How much charge puts NaH¹¹⁺'s 1sσ level at −72?

An electron in ℝ³ has H = −½Δ − λ(11/r_A + 1/r_B) in atomic units, with A and B fixed 0.25 apart. 1sσ is the lowest level with axial angular momentum 0. We enclose the coupling λ at which its energy is −72.

Bounds are rounded outwards (lower ones down, upper ones up), and the denominator ⟨P·WP⟩ is rounded down. Gaps come from the printed bounds.

Put ξ = (r_A+r_B)/0.25, η = (r_B−r_A)/0.25 and ψ = e^(−1.5ξ)P(ξ,η). Times 2r_Ar_B, the equation becomes LP = λWP, with W = 3ξ + 2.5η ≥ 0.5 and
LP = −(ξ²−1)(P_ξξ − 3P_ξ) − 2ξ(P_ξ − 1.5P) − (1−η²)(P_ηη − 2.25P) + 2ηP_η.
L is symmetric for the weight e^(−3ξ), under which ξ and η are independent, with ⟨ξ⟩ = 4/3, ⟨ξ²⟩ = 17/9, ⟨η²⟩ = 1/3, ⟨η⁴⟩ = 1/5, ⟨η⁶⟩ = 1/7, ⟨η⁸⟩ = 1/9, ⟨η¹⁰⟩ = 1/11 and ⟨η¹²⟩ = 1/13.

λ is the lowest eigenvalue of this problem, and Temple's bound needs a floor ρ under the second. The values of 1/λ are the eigenvalues of the attraction relative to −½Δ + 72. For one charge Z they are (1/12)Z times 1 (once), 1/2, 1/3, …, from hydrogen's levels at m = 0. By Weyl's inequality, the sum's second is at most A's second plus B's first. So 1/λ₂ ≤ (11/12)(1/2) + (1/12)(1), and ρ = 24/13 will do. Adding the two top ones already gives λ ≥ 1.

L acts as
L(1) = 2.25 + 3ξ − 2.25η²,
L(η) = 4.25η + 3ξη − 2.25η³,
L(η²) = −2 + 8.25η² + 3ξη² − 2.25η⁴,
L(η³) = −6η + 14.25η³ + 3ξη³ − 2.25η⁵,
L(η⁴) = −12η² + 22.25η⁴ + 3ξη⁴ − 2.25η⁶,
so P = 11 + 15η + 11η² + 6η³ + 2η⁴ has LP = 2.75 + 33ξ + 27.75η + 45ξη + 42η² + 33ξη² + 51.75η³ + 18ξη³ + 19.75η⁴ + 6ξη⁴ − 13.5η⁵ − 4.5η⁶ and WP = 33ξ + 27.5η + 45ξη + 37.5η² + 33ξη² + 27.5η³ + 18ξη³ + 15η⁴ + 6ξη⁴ + 5η⁵.
Then ⟨P·LP⟩/⟨P·WP⟩ ≈ 2129.206/2011.396, the mean, is between 1.05857 and 1.05858, so λ ≤ 1.05858. The residual f = LP − 1.06WP is
2.75 − 1.98ξ − 1.4η − 2.7ξη + 2.25η² − 1.98ξη² + 22.6η³ − 1.08ξη³ + 3.85η⁴ − 0.36ξη⁴ − 18.8η⁵ − 4.5η⁶.
Averaged over η, f² is about 19.875 − 29.856ξ + 11.584ξ², and its exact coefficients give ⟨f²⟩ ≤ 1.95. The variance is at most ⟨f²/W⟩/⟨P·WP⟩, and W ≥ 0.5 puts that under 1.95/(0.5×2011.396) ≤ 0.00194. Temple's bound, mean − variance/(ρ − mean), is λ ≥ 1.05857 − 0.00194/(24/13 − 1.05858) ≥ 1.0561.

Goerisch's device recovers what W ≥ 0.5 wastes: for any polynomial w, ⟨f²/W⟩ ≤ 2⟨fw⟩ − ⟨Ww²⟩ + ⟨(f−Ww)²⟩/0.5. From 3.90 at w = 0, the best w of degrees (0,1) in ξ and η gives 3.61 (λ ≥ 1.05629), (1,2) gives 1.53 (λ ≥ 1.05760), (1,4) gives 1.08 (λ ≥ 1.05788), (2,6) gives 0.383 (λ ≥ 1.05832) and (4,8) gives 0.358 (λ ≥ 1.05834).

At w = 0, dropping any term but the 11 from 11 + 15η + 11η² + 6η³ + 2η⁴ leaves only λ ≤ 1.25 without 15η, [0.01, 1.12] without 11η², [0.82, 1.08] without 6η³ and [1.027, 1.060] without 2η⁴.

Lehmann's method maximizes Temple's bound over all P of given degrees in ξ and η, still with ρ = 24/13. The small w has the same degrees as P, and the large w, which the gap refers to, one more in ξ and two more in η. Each row raises whichever degree turns out to help more.
degrees | λ ≥ (small w) | λ ≥ (large w) | λ ≤ | gap/λ | time
(0,0) | none | 0.549 | 1.375 | 78% | 3 ms
(0,1) | 0.663 | 1.007 | 1.113 | 10% | 4 ms
(0,2) | 1.012 | 1.048 | 1.064 | 1.5% | 8 ms
(0,3) | 1.0514 | 1.0569 | 1.0589 | 0.19% | 10 ms
(0,4) | 1.05673 | 1.05825 | 1.05857 | 0.030% | 20 ms
(1,4) | 1.05816 | 1.05838 | 1.05849 | 0.010% | 40 ms
(1,5) | 1.058392 | 1.058461 | 1.058478 | 0.0016% | 60 ms
(2,5) | 1.0584607 | 1.0584713 | 1.0584755 | 0.00040% | 0.1 s
(2,6) | 1.0584682 | 1.0584738 | 1.0584753 | 0.00014% | 0.2 s

By scaling, charges 11 and 1 at the distance 0.25λ have the energy (−72)/λ². By the virial theorem, distance times energy falls as they part, so NaH¹¹⁺ at 0.25 has 1sσ above (−72)/1.058473 ≥ −68.03.